Where Temple's bound loses for ¹Σg⁺, ³Σu⁺ and ¹Σu⁺ in He₂H₂⁴⁺ (line, R = 0.8 bohr)

Two electrons move in the continuum around fixed nuclei: He(1), H(1), H(2) and He(2) lie on a line in that order, with spacing R, where R = 0.8. In atomic units Ĥ = h₁ + h₂ + 1/r₁₂, with h = −∇²/2 − 2/r_He(1) − 1/r_H(1) − 1/r_H(2) − 2/r_He(2). Energies omit the nuclear repulsion, 1/0.8 + 2·2/0.8 + 2·2/1.6 + 4/2.4 ≈ 10.417. The point group is D∞h, of whose rotations about the z axis only multiples of 45° are used to sort the states. In each of the sectors ¹Σg⁺ (totally symmetric), ³Σu⁺ (transforming like z) and ¹Σu⁺, the levels are E₀ ≤ E₁ ≤ …, with each multiplet counted once. How is a trial function's residual spread over kinetic energy, and what does weighting it gain?

Bounds are rounded outwards (lower ones and ρ down, upper ones up), and gaps and percentages come from the printed numbers. Gaps, w and w·m are rounded up, and shares of ‖r‖² down.

Certified lower bounds on the levels of h include −5.227 (1σg), −4.602 (1σu), −3.104 (2σg) and −1.886 (2σu). Their sums bound the levels of Ĥ, as the repulsion is positive. Bazley's projection, 1/r₁₂ ≥ (Q r₁₂ Q)⁻¹ with Q spanned by the pairs of 43 orbitals, restores part of it:

sector | some low configurations without repulsion | Bazley's E₀ ≥ | Bazley's E₁ ≥
¹Σg⁺ | (1σg)² −10.454, (1σu)² −9.204, 1σg 2σg −8.331 | −9.599 | −8.337
³Σu⁺ | 1σg 1σu −9.829, 1σu 2σg −7.706, 1σg 2σu −7.113 | −9.270 | −7.091
¹Σu⁺ | 1σg 1σu −9.829, 1σu 2σg −7.706, 1σg 2σu −7.113 | −8.717 | −6.854

For a normalized ψ of K symmetrized correlated Gaussians, λ = ⟨Ĥ⟩ is an upper bound and r = (Ĥ − λ)ψ is the residual. If λ < ρ ≤ E₁, then (Ĥ − E₀)(Ĥ − ρ) ≥ 0, which gives Temple's E₀ ≥ λ − ‖r‖²/(ρ − λ). Even with half its kinetic energy, h is certified to stay above −7.6. So with T the electrons' kinetic energy and any s > 0, Ĥ + c ≥ (T + s)/2 for c = 15.2 + s/2. Dividing the product by Ĥ + c discounts the residual's short wavelengths, and gives the weighted bound E₀ ≥ λ − μ(ρ + c)/(ρ − λ) for a certified μ ≥ 2⟨r|(T + s)⁻¹|r⟩. Both norms are rounded up far enough to cover the rounding of λ.

Both norms come from m(t) = ⟨r|exp(−tT)|r⟩, in which kinetic energies above about 1/t are damped: ‖r‖² = m(0), and μ must be at least 2∫exp(−st)m(t)dt over t > 0. That integrand is convex, so trapezoids overestimate it, and any μ ≥ Σ w·m will do. The weight w is exp(−st) times the lengths of the intervals beside t, with 2/s for the unbounded one. Each sector's first table has m for several bases, and that sum for the largest, all rounded up. Its second compares some smaller bases' gaps with their error, estimated by the height δ of their λ above the best one.

¹Σg⁺ has ρ = −8.337, s = 2 and c = 16.2:

t | m, K = 16 | m, K = 64 | m, K = 256 | w | w·m
0 | 2.48 | 0.543 | 0.0693 | 1.00×10⁻⁶ | 6.93×10⁻⁸
1×10⁻⁶ | not computed | not computed | 0.00783 | 5.00×10⁻⁶ | 3.92×10⁻⁸
5×10⁻⁶ | not computed | not computed | 0.00271 | 1.90×10⁻⁵ | 5.15×10⁻⁸
2×10⁻⁵ | not computed | 0.151 | 0.00103 | 9.50×10⁻⁵ | 9.79×10⁻⁸
0.0001 | not computed | 0.0580 | 0.000303 | 0.000480 | 1.46×10⁻⁷
0.0005 | 0.692 | 0.0178 | 9.61×10⁻⁵ | 0.00190 | 1.83×10⁻⁷
0.002 | 0.329 | 0.00617 | 3.83×10⁻⁵ | 0.00947 | 3.63×10⁻⁷
0.01 | 0.107 | 0.00147 | 1.10×10⁻⁵ | 0.0471 | 5.19×10⁻⁷
0.05 | 0.0192 | 0.000202 | 1.63×10⁻⁶ | 0.172 | 2.81×10⁻⁷
0.2 | 0.00223 | 2.37×10⁻⁵ | 1.91×10⁻⁷ | 0.637 | 1.22×10⁻⁷
1 | 0.000103 | 2.57×10⁻⁶ | 6.74×10⁻⁹ | 0.244 | 1.65×10⁻⁹

The sum is at most 1.88×10⁻⁶. With μ = 1.88×10⁻⁶ and λ = −9.5721659 the gap is 1.88×10⁻⁶·7.863/1.2351659 ≤ 0.0000120, against Temple's 0.0693/1.2351659 ≤ 0.0562. So E₀ ∈ [−9.5721779, −9.5721659].

K | λ | δ | ‖r‖² | μ | Temple gap/δ | weighted gap/δ
2 | −9.319 | 0.253 | 8.71 | 0.463 | 35 | 15
4 | −9.464 | 0.108 | 6.42 | 0.202 | 53 | 13
8 | −9.546 | 0.0262 | 4.69 | 0.0628 | 148 | 16
16 | −9.5660 | 0.00617 | 2.48 | 0.0155 | 327 | 16
32 | −9.5711 | 0.00107 | 1.25 | 0.00260 | 947 | 15

³Σu⁺ has ρ = −7.091, s = 5 and c = 17.7:

t | m, K = 16 | m, K = 64 | m, K = 256 | w | w·m
0 | 2.31 | 0.481 | 0.0685 | 1.00×10⁻⁶ | 6.85×10⁻⁸
1×10⁻⁶ | not computed | not computed | 0.00356 | 5.00×10⁻⁶ | 1.78×10⁻⁸
5×10⁻⁶ | not computed | not computed | 0.00106 | 1.90×10⁻⁵ | 2.02×10⁻⁸
2×10⁻⁵ | not computed | 0.0718 | 0.000376 | 9.50×10⁻⁵ | 3.58×10⁻⁸
0.0001 | 0.948 | 0.0247 | 0.000131 | 0.000480 | 6.29×10⁻⁸
0.0005 | 0.398 | 0.00757 | 5.45×10⁻⁵ | 0.00190 | 1.04×10⁻⁷
0.002 | 0.176 | 0.00247 | 2.48×10⁻⁵ | 0.00941 | 2.34×10⁻⁷
0.01 | 0.0478 | 0.000583 | 6.85×10⁻⁶ | 0.0457 | 3.14×10⁻⁷
0.05 | 0.00869 | 8.39×10⁻⁵ | 9.86×10⁻⁷ | 0.148 | 1.46×10⁻⁷
0.2 | 0.00121 | 9.01×10⁻⁶ | 1.08×10⁻⁷ | 0.203 | 2.20×10⁻⁸

The sum is at most 1.03×10⁻⁶. With μ = 1.03×10⁻⁶ and λ = −9.26322302 the gap is 1.03×10⁻⁶·10.609/2.17222302 ≤ 0.00000504, against Temple's 0.0685/2.17222302 ≤ 0.0316. So E₀ ∈ [−9.26322806, −9.26322302].

K | λ | δ | ‖r‖² | μ | Temple gap/δ | weighted gap/δ
4 | −9.201 | 0.0622 | 6.75 | 0.101 | 51 | 8.2
8 | −9.246 | 0.0172 | 4.36 | 0.0330 | 118 | 9.4
16 | −9.2601 | 0.00312 | 2.31 | 0.00682 | 341 | 11
32 | −9.26277 | 0.000453 | 1.17 | 0.00109 | 1189 | 12
64 | −9.263183 | 4.00×10⁻⁵ | 0.481 | 0.000107 | 5536 | 13

¹Σu⁺ has ρ = −6.854, s = 5 and c = 17.7:

t | m, K = 16 | m, K = 64 | m, K = 256 | w | w·m
0 | 2.44 | 0.472 | 0.0694 | 5.00×10⁻⁶ | 3.47×10⁻⁷
5×10⁻⁶ | not computed | not computed | 0.00293 | 2.00×10⁻⁵ | 5.86×10⁻⁸
2×10⁻⁵ | not computed | 0.116 | 0.00116 | 9.50×10⁻⁵ | 1.11×10⁻⁷
0.0001 | not computed | 0.0522 | 0.000434 | 0.000480 | 2.09×10⁻⁷
0.0005 | 0.664 | 0.0184 | 0.000162 | 0.00190 | 3.08×10⁻⁷
0.002 | 0.332 | 0.00642 | 6.67×10⁻⁵ | 0.00941 | 6.28×10⁻⁷
0.01 | 0.103 | 0.00149 | 1.78×10⁻⁵ | 0.0457 | 8.14×10⁻⁷
0.05 | 0.0208 | 0.000237 | 2.57×10⁻⁶ | 0.148 | 3.81×10⁻⁷
0.2 | 0.00254 | 2.56×10⁻⁵ | 2.64×10⁻⁷ | 0.203 | 5.36×10⁻⁸

The sum is at most 2.92×10⁻⁶. With μ = 2.92×10⁻⁶ and λ = −8.6495197 the gap is 2.92×10⁻⁶·10.846/1.7955197 ≤ 0.0000177, against Temple's 0.0694/1.7955197 ≤ 0.0387. So E₀ ∈ [−8.6495374, −8.6495197].

K | λ | δ | ‖r‖² | μ | Temple gap/δ | weighted gap/δ
1 | −8.209 | 0.441 | 9.92 | 0.602 | 17 | 11
2 | −8.441 | 0.209 | 8.83 | 0.318 | 27 | 10
4 | −8.560 | 0.0895 | 6.57 | 0.141 | 43 | 10
8 | −8.620 | 0.0295 | 4.88 | 0.0537 | 94 | 11
16 | −8.6427 | 0.00682 | 2.44 | 0.0140 | 200 | 12

At most 2.72 m(t) of ‖r‖² can lie at kinetic energies T < 1/t, so the rest lies higher. That share is shown for the largest basis, using a lower bound on its ‖r‖². The table also gives the factors by which the error and the two norms fall as K grows, and the enclosure's width relative to the ionization energy (the ion's ground energy, from a separate trial function, less this level's upper bound: −5.225 + 9.572 = 4.347 for ¹Σg⁺, −5.225 + 9.263 = 4.038 for ³Σu⁺, −5.225 + 8.649 = 3.424 for ¹Σu⁺).

sector | share of ‖r‖² | K | δ falls by | μ by | ‖r‖² by | width | seconds for the largest basis
¹Σg⁺ | 1 − 2.72·0.00271/0.0689 ≥ 89% at T > 200000 | 8 → 32 | 24 | 24 | 3.8 | 0.00028% | 100
³Σu⁺ | 1 − 2.72·0.00356/0.0683 ≥ 85% at T > 1000000 | 16 → 64 | 78 | 64 | 4.8 | 0.00012% | 100
¹Σu⁺ | 1 − 2.72·0.00293/0.0693 ≥ 88% at T > 200000 | 4 → 16 | 13 | 10 | 2.7 | 0.00052% | 94